A particle in a wavy disc with the harmonics 1 and 6

A hard wall follows (ρ cos t, ρ sin t), with ρ = 1 + 0.15 cos t − 0.02 cos 6t. Bound the lowest eigenvalue λ of the continuum −∇² inside.

Bounds, including those on the sums u and v, are rounded outwards (lower ones down, upper ones up). Percentages come from the printed bounds.

The area is 1.01145π, so Faber–Krahn gives λ ≥ 5.717. In polar coordinates, these two sums solve −∇²ψ = k²ψ exactly, for k = 2.37 and 2.42:

u = J₀(2.37r) + 0.35 J₁(2.37r) cos θ + 0.02 J₂(2.37r) cos 2θ + 0.21 J₅(2.37r) cos 5θ − 5.7 J₆(2.37r) cos 6θ
v = J₀(2.42r) + 0.38 J₁(2.42r) cos θ + 0.01 J₂(2.42r) cos 2θ + 0.01 J₃(2.42r) cos 3θ + 0.03 J₄(2.42r) cos 4θ + 0.28 J₅(2.42r) cos 5θ − 5 J₆(2.42r) cos 6θ

Along the part of the wall that symmetry doesn't repeat, with each term rounded to four decimals and left out if that gives zero:

t | r | u on the wall | v on the wall
0° | 1.130 | −0.1327 + 0.1569 + 0.0093 + 0.0056 − 0.0352 = 0.0039 | −0.1575 + 0.1637 + 0.0047 + 0.0026 + 0.0030 + 0.0081 − 0.0346 = −0.0100
15° | 1.145 | −0.1483 + 0.1479 + 0.0082 + 0.0015 = 0.0093 | −0.1729 + 0.1539 + 0.0041 + 0.0019 + 0.0015 + 0.0022 = −0.0093
30° | 1.150 | −0.1535 + 0.1315 + 0.0047 − 0.0052 + 0.0387 = 0.0162 | −0.1779 + 0.1367 + 0.0024 − 0.0016 − 0.0076 + 0.0380 = −0.0100
45° | 1.106 | −0.1068 + 0.1150 − 0.0036 = 0.0046 | −0.1321 + 0.1206 − 0.0018 − 0.0028 − 0.0052 = −0.0213
60° | 1.055 | −0.0486 + 0.0870 − 0.0045 + 0.0020 − 0.0241 = 0.0118 | −0.0744 + 0.0919 − 0.0023 − 0.0023 − 0.0012 + 0.0030 − 0.0237 = −0.0090
75° | 1.039 | −0.0293 + 0.0459 − 0.0076 + 0.0037 = 0.0127 | −0.0553 + 0.0485 − 0.0039 − 0.0015 + 0.0011 + 0.0054 = −0.0057
90° | 1.020 | −0.0065 − 0.0087 + 0.0200 = 0.0048 | −0.0326 − 0.0044 + 0.0021 + 0.0197 = −0.0152
105° | 0.961 | 0.0675 − 0.0493 − 0.0071 − 0.0026 = 0.0085 | 0.0415 − 0.0526 − 0.0036 + 0.0013 + 0.0009 − 0.0038 = −0.0163
120° | 0.905 | 0.1412 − 0.0986 − 0.0038 − 0.0010 − 0.0102 = 0.0276 | 0.1159 − 0.1059 − 0.0020 + 0.0016 − 0.0007 − 0.0015 − 0.0101 = −0.0027
135° | 0.894 | 0.1560 − 0.1401 + 0.0014 = 0.0173 | 0.1308 − 0.1507 + 0.0011 − 0.0013 + 0.0020 = −0.0181
150° | 0.890 | 0.1612 − 0.1719 + 0.0038 + 0.0016 + 0.0093 = 0.0040 | 0.1361 − 0.1850 + 0.0019 − 0.0007 + 0.0024 + 0.0092 = −0.0361
165° | 0.855 | 0.2086 − 0.1943 + 0.0062 − 0.0004 = 0.0201 | 0.1841 − 0.2097 + 0.0032 − 0.0010 + 0.0006 − 0.0006 = −0.0234
180° | 0.830 | 0.2429 − 0.2025 + 0.0069 − 0.0014 − 0.0062 = 0.0397 | 0.2189 − 0.2189 + 0.0035 − 0.0013 + 0.0010 − 0.0020 − 0.0062 = −0.0050

A fine grid with a bound on the second derivative proves u ≥ 0.0028 and v ≤ −0.0025 on the whole wall. As v(0) = 1, a nodal domain of v lies inside, so λ ≤ 2.42² = 5.8564. If u were negative somewhere inside, that nodal domain would have the level 2.37², and so by Faber–Krahn an area of at least 1.029π. The area 1.01145π is too small. So u is positive, and by Barta λ ≥ 2.37² = 5.6169, which falls short of the first bound. Linear programs for the coefficients, which must leave a margin for the gaps in the grid, give:

highest order | lower | upper | gap/upper | time
0 | 4.34 | 8.40 | 48% | 0.2 s
1 | 5.47 | 5.99 | 8.7% | 0.3 s
2 | 5.49 | 5.96 | 7.9% | 0.2 s
4 | 5.49 | 5.96 | 7.9% | 0.4 s
7 | 5.703 | 5.762 | 1.0% | 0.6 s
11 | 5.724 | 5.741 | 0.30% | 0.8 s
17 | 5.7315 | 5.7340 | 0.044% | 1.3 s

The best lower bound, 5.7315, beats Faber–Krahn by 0.25%.